Local energies for the Bose–Hubbard model on an open chain of three sites

The bonds ⟨ij⟩ are 1–2, 2–3. N bosons have H = −Σ t(bᵢ†bⱼ + bⱼ†bᵢ) + Σ U nᵢ(nᵢ − 1)/2. Enclose the lowest eigenvalue E₀ for
  (a) N = 4; t = 1; U = 20
  (b) N = 4; t = 1; U = 3 on site 2 and 8 elsewhere
  (c) N = 4; t = 1; U = 3

Bounds are rounded outwards (lower ones down, upper ones up). Percentages come from the rounded numbers as printed.

(a) Use the symmetric wavefunction ψ of the N positions, labelled by the sites' occupations. A hop from a site with n bosons then carries a factor n. No off-diagonal element is positive, so by Perron–Frobenius some ground state is nonnegative and has every symmetry. Up to the site permutation (1 3), the amplitudes (with their weights) are ψ₁ on 400 (2), ψ₂ on 310 (8), ψ₃ on 301 (8), ψ₄ on 220 (12), ψ₅ on 211 (24), ψ₆ on 202 (6), ψ₇ on 130 (8), ψ₈ on 121 (12), ψ₉ on 040 (1). The weight w counts the configurations that share an amplitude, times N!/Π nᵢ!. H is symmetric for the squared norm Σ wψ², and ⟨H⟩ = Σ wψ(Hψ)/Σ wψ². On the amplitudes, H acts as
  (Hψ)₁ = 120ψ₁ − 4ψ₂
  (Hψ)₂ = −ψ₁ + 60ψ₂ − ψ₃ − 3ψ₄
  (Hψ)₃ = −ψ₂ + 60ψ₃ − 3ψ₅
  (Hψ)₄ = −2ψ₂ + 40ψ₄ − 2ψ₅ − 2ψ₇
  (Hψ)₅ = −ψ₃ − ψ₄ + 20ψ₅ − ψ₆ − 2ψ₈
  (Hψ)₆ = −4ψ₅ + 40ψ₆
  (Hψ)₇ = −3ψ₄ + 60ψ₇ − 3ψ₈ − ψ₉
  (Hψ)₈ = −4ψ₅ − 2ψ₇ + 20ψ₈
  (Hψ)₉ = −8ψ₇ + 120ψ₉
The row sums are 116, 55, 56, 34, 15, 36, 53, 14, 112, so E₀ ≥ 14 (Gershgorin).

For any positive ψ, the lowest level is a weighted average of the entry-by-entry ratios Hψ/ψ, as the overlap of ψ with that nonnegative ground state shows. So the least ratio is a lower bound (Barta), while ⟨H⟩ is an upper bound. ψ = (1, 1, 1, 1, 4, 1, 1, 5, 1) gives Hψ = (116, 55, 47, 28, 67, 24, 41, 82, 112), with ratios 116, 55, 47, 28, 16.75, 24, 41, 16.4, 112. The least gives E₀ ≥ 82/5 = 16.4, and ⟨H⟩ = (232 + 440 + 376 + 336 + 6432 + 144 + 328 + 4920 + 112)/(2 + 8 + 8 + 12 + 384 + 6 + 8 + 300 + 1) = 1480/81 ≤ 18.2717.

ψ = (1, 1, 1, 2, 14, 3, 2, 19, 1) gives Hψ = (116, 52, 17, 46, 236, 64, 56, 320, 104), with ratios of about 116, 52, 17, 23, 16.86, 21.33, 28, 16.84, 104. The least gives E₀ ≥ 320/19 ≥ 16.8421, and ⟨H⟩ = (232 + 416 + 136 + 1104 + 79296 + 1152 + 896 + 72960 + 104)/(2 + 8 + 8 + 48 + 4704 + 54 + 32 + 4332 + 1) ≤ 17.0091.

Hence 16.8421 ≤ E₀ ≤ 17.0091, a gap of 5.6% of the trial energy's depth below the best unsymmetrized configuration (at 20). Numerically (uncertified) E₀ ≈ 16.9256, so the lower bound has 50% of the slack.

(b) Now
  (Hψ)₁ = 48ψ₁ − 4ψ₂
  (Hψ)₂ = −ψ₁ + 24ψ₂ − ψ₃ − 3ψ₄
  (Hψ)₃ = −ψ₂ + 24ψ₃ − 3ψ₅
  (Hψ)₄ = −2ψ₂ + 11ψ₄ − 2ψ₅ − 2ψ₇
  (Hψ)₅ = −ψ₃ − ψ₄ + 8ψ₅ − ψ₆ − 2ψ₈
  (Hψ)₆ = −4ψ₅ + 16ψ₆
  (Hψ)₇ = −3ψ₄ + 9ψ₇ − 3ψ₈ − ψ₉
  (Hψ)₈ = −4ψ₅ − 2ψ₇ + 3ψ₈
  (Hψ)₉ = −8ψ₇ + 18ψ₉
The row sums are 44, 19, 20, 5, 3, 12, 2, −3, 10, so E₀ ≥ −3.

ψ = (1, 1, 1, 2, 2, 1, 3, 5, 2) gives Hψ = (44, 16, 17, 10, 2, 8, 4, 1, 12), with ratios of about 44, 16, 17, 5, 1, 8, 1.33, 0.2, 6. The least gives E₀ ≥ 1/5 = 0.2, and ⟨H⟩ = (88 + 128 + 136 + 240 + 96 + 48 + 96 + 60 + 24)/(2 + 8 + 8 + 48 + 96 + 6 + 72 + 300 + 4) = 229/136 ≤ 1.6839.

ψ = (1, 1, 1, 3, 5, 2, 7, 15, 4) gives Hψ = (44, 13, 8, 7, 4, 12, 5, 11, 16), with ratios of about 44, 13, 8, 2.33, 0.8, 6, 0.71, 0.73, 4. The least gives E₀ ≥ 5/7 ≥ 0.7142, and ⟨H⟩ = (88 + 104 + 64 + 252 + 480 + 144 + 280 + 1980 + 64)/(2 + 8 + 8 + 108 + 600 + 24 + 392 + 2700 + 16) = 576/643 ≤ 0.8959.

Hence 0.7142 ≤ E₀ ≤ 0.8959, a gap of 8.6% of the trial energy's depth below the best unsymmetrized configuration (at 3). Numerically E₀ ≈ 0.8281, so the lower bound has 63% of the slack.

(c) Now
  (Hψ)₁ = 18ψ₁ − 4ψ₂
  (Hψ)₂ = −ψ₁ + 9ψ₂ − ψ₃ − 3ψ₄
  (Hψ)₃ = −ψ₂ + 9ψ₃ − 3ψ₅
  (Hψ)₄ = −2ψ₂ + 6ψ₄ − 2ψ₅ − 2ψ₇
  (Hψ)₅ = −ψ₃ − ψ₄ + 3ψ₅ − ψ₆ − 2ψ₈
  (Hψ)₆ = −4ψ₅ + 6ψ₆
  (Hψ)₇ = −3ψ₄ + 9ψ₇ − 3ψ₈ − ψ₉
  (Hψ)₈ = −4ψ₅ − 2ψ₇ + 3ψ₈
  (Hψ)₉ = −8ψ₇ + 18ψ₉
The row sums are 14, 4, 5, 0, −2, 2, 2, −3, 10, so E₀ ≥ −3.

ψ = (1, 1, 1, 2, 3, 2, 2, 4, 1) gives Hψ = (14, 1, −1, 0, −4, 0, −1, −4, 2), with ratios of about 14, 1, −1, 0, −1.33, 0, −0.5, −1, 2. The least gives E₀ ≥ −4/3 ≥ −1.3334, and ⟨H⟩ = (28 + 8 − 8 − 288 − 16 − 192 + 2)/(2 + 8 + 8 + 48 + 216 + 24 + 32 + 192 + 1) = −466/531 ≤ −0.8775.

ψ = (1, 3, 5, 8, 15, 9, 9, 19, 4) gives Hψ = (6, −3, −3, −6, −15, −6, −4, −21, 0), with ratios of about 6, −1, −0.6, −0.75, −1, −0.67, −0.44, −1.11, 0. The least gives E₀ ≥ −21/19 ≥ −1.1053, and ⟨H⟩ = (12 − 72 − 120 − 576 − 5400 − 324 − 288 − 4788)/(2 + 72 + 200 + 768 + 5400 + 486 + 648 + 4332 + 16) = −2889/2981 ≤ −0.9691.

Hence −1.1053 ≤ E₀ ≤ −0.9691, a gap of 3.4% of the trial energy's depth below the best unsymmetrized configuration (at 3). Numerically E₀ ≈ −0.9741, so the lower bound has 96% of the slack.